Diffusion coefficient of a lattice gas whose particles have two internal states

Each site of an infinite chain is empty (0) or holds one particle, in state X or Y. Strings of adjacent sites change at these rates:
X0 ⇌ 0X: 1 both ways
X ⇌ Y: 1/2 forward, 1/4 back
In equilibrium the sites are independent, and 0, X, Y have probabilities 1/4, 1/4, 1/2. Particles are conserved, so there is no gap: if nothing else is conserved, hydrodynamics predicts that a wave of small wave number k relaxes at the rate Dk². Bound the Green–Kubo coefficient D.

Bounds are rounded outwards (lower ones down, upper ones up). Percentages come from the printed bounds, and the one after “at least” is rounded down.

The density is 3/4, and the particle number's variance per site is χ = 3/16. By the Varadhan–Spohn formula, Dχ is the infimum of ΣPc(d + δG)². The sum is over the forward moves, of probability P, rate c and particle displacement d, and δG is the change in any weighted count G of local patterns. G = 0 gives Dχ ≤ (1/16) = 1/16, so D ≤ 1/3.

Upper bounds. Let N count a pattern, with * for any site. Scaling one count optimally removes b²/A, where b = ΣPc·d·δG and A = ΣPc·δG². For G = N(XY) − N(YX), the flux Pc splits by (d, δG), apart from (0, 0), as (0, −1): 3/128, (0, 1): 3/128, (1, 0): 1/64, (1, 1): 1/32, (1, 2): 1/64. The distinct gains from a pattern of up to 3 sites that contains no 0, alone or less its mirror image:
G | b | A | D ≤
N(XY) | 1/32 | 3/32 | 0.2778
N(XXY) | 1/128 | 19/512 | 0.3246
N(XYY) | 1/64 | 7/128 | 0.3096
N(XY) − N(YX) | 1/16 | 9/64 | 0.1852
N(XXY) − N(YXX) | 1/64 | 41/1024 | 0.3009
N(XYY) − N(YYX) | 1/32 | 21/256 | 0.2699
Together, N(XY) − N(YX), N(X*Y) − N(Y*X) and N(XYY) − N(YYX) have A = [[36,−8,18], [−8,28,6], [18,6,21]]/256 and b = (1/16, 0, 1/32). The weights −A⁻¹b = (−4/7, −32/161, 80/483) remove b·A⁻¹b, and give D ≤ 0.1705.

Lower bounds. Take other reversible rates a, of either sign, on the same moves, such that forward minus backward rates in a window equal h(window less its last site) − h(window less its first). Then ΣPa·δG = 0 for every G, and Cauchy–Schwarz gives Dχ ≥ (ΣPad)²/Σ(Pa²/c).
With each rule padded to 3 sites (an odd extra site goes on the right), take a = 3 for X00→0X0, 3 for X0X→0XX, 3 for X0Y→0XY, 2 for 0XX→0YX, 2 for 0XY→0YY, −2 for XX0→XY0, −2 for YX0→YY0, and otherwise 0. Then h = 3[X*] − 2[XX] − 2[XY] + [YX] + [YY], where brackets test a pattern. So Dχ ≥ (3/16)²/(21/16), and D ≥ 1/7.
With each rule padded to 4 sites (an odd extra site goes on the right), take a = 36 for 0X00→00X0, 36 for 0X0X→00XX, 36 for 0X0Y→00XY, 46 for XX00→X0X0, 46 for XX0X→X0XX, 46 for XX0Y→X0XY, 31 for YX00→Y0X0, 31 for YX0X→Y0XX, 31 for YX0Y→Y0XY, 10 for 0X0X→0Y0X, 18 for 0XX0→0YX0, 24 for 0XXX→0YXX, 24 for 0XXY→0YXY, 22 for 0XY0→0YY0, 24 for 0XYX→0YYX, 24 for 0XYY→0YYY, −28 for XX00→XY00, −18 for XX0X→XY0X, −28 for XX0Y→XY0Y, −6 for XXX0→XYX0, −2 for XXY0→XYY0, −22 for YX00→YY00, −12 for YX0X→YY0X, −22 for YX0Y→YY0Y, −6 for YXX0→YYX0, −2 for YXY0→YYY0, and otherwise 0. Then h = 36[*X*] − 10[X*X] − 18[XX*] + 4[XXX] − 6[XXY] + 14[XY*] + 8[XYX] − 2[XYY] + 5[Y*X] − 27[YX*] − 2[YXX] + 3[YXY] + 11[YY*] − 4[YYX] + [YYY]. So Dχ ≥ (9/4)²/(5811/32), and D ≥ 0.1486.

Optimizing over all patterns, or all such rates, within a window:
sites | independent choices of a | D ≥ | D ≤ | seconds
2 | 0 | none | 0.1852 | <0.01
3 | 2 | 0.1428 | 0.1704 | 0.01
4 | 5 | 0.1487 | 0.1686 | 0.05
5 | 17 | 0.1658 | 0.1685 | 0.5
6 | 50 | 0.1667 | – | 0.6

So 0.1667 ≤ D ≤ 0.1685, a width of 1.1% of the upper bound. The uncorrelated estimate G = 0 is too high by at least 97%. With the same rates at other densities (a on 5 sites, G on 4):
density | bound from G = 0 | D ≥ | D ≤
1/4 | 0.3334 | 0.2566 | 0.2618
1/2 | 0.3334 | 0.2040 | 0.2087
9/10 | 0.3334 | 0.1475 | 0.1493
27/28 | 0.3334 | 0.1405 | 0.1418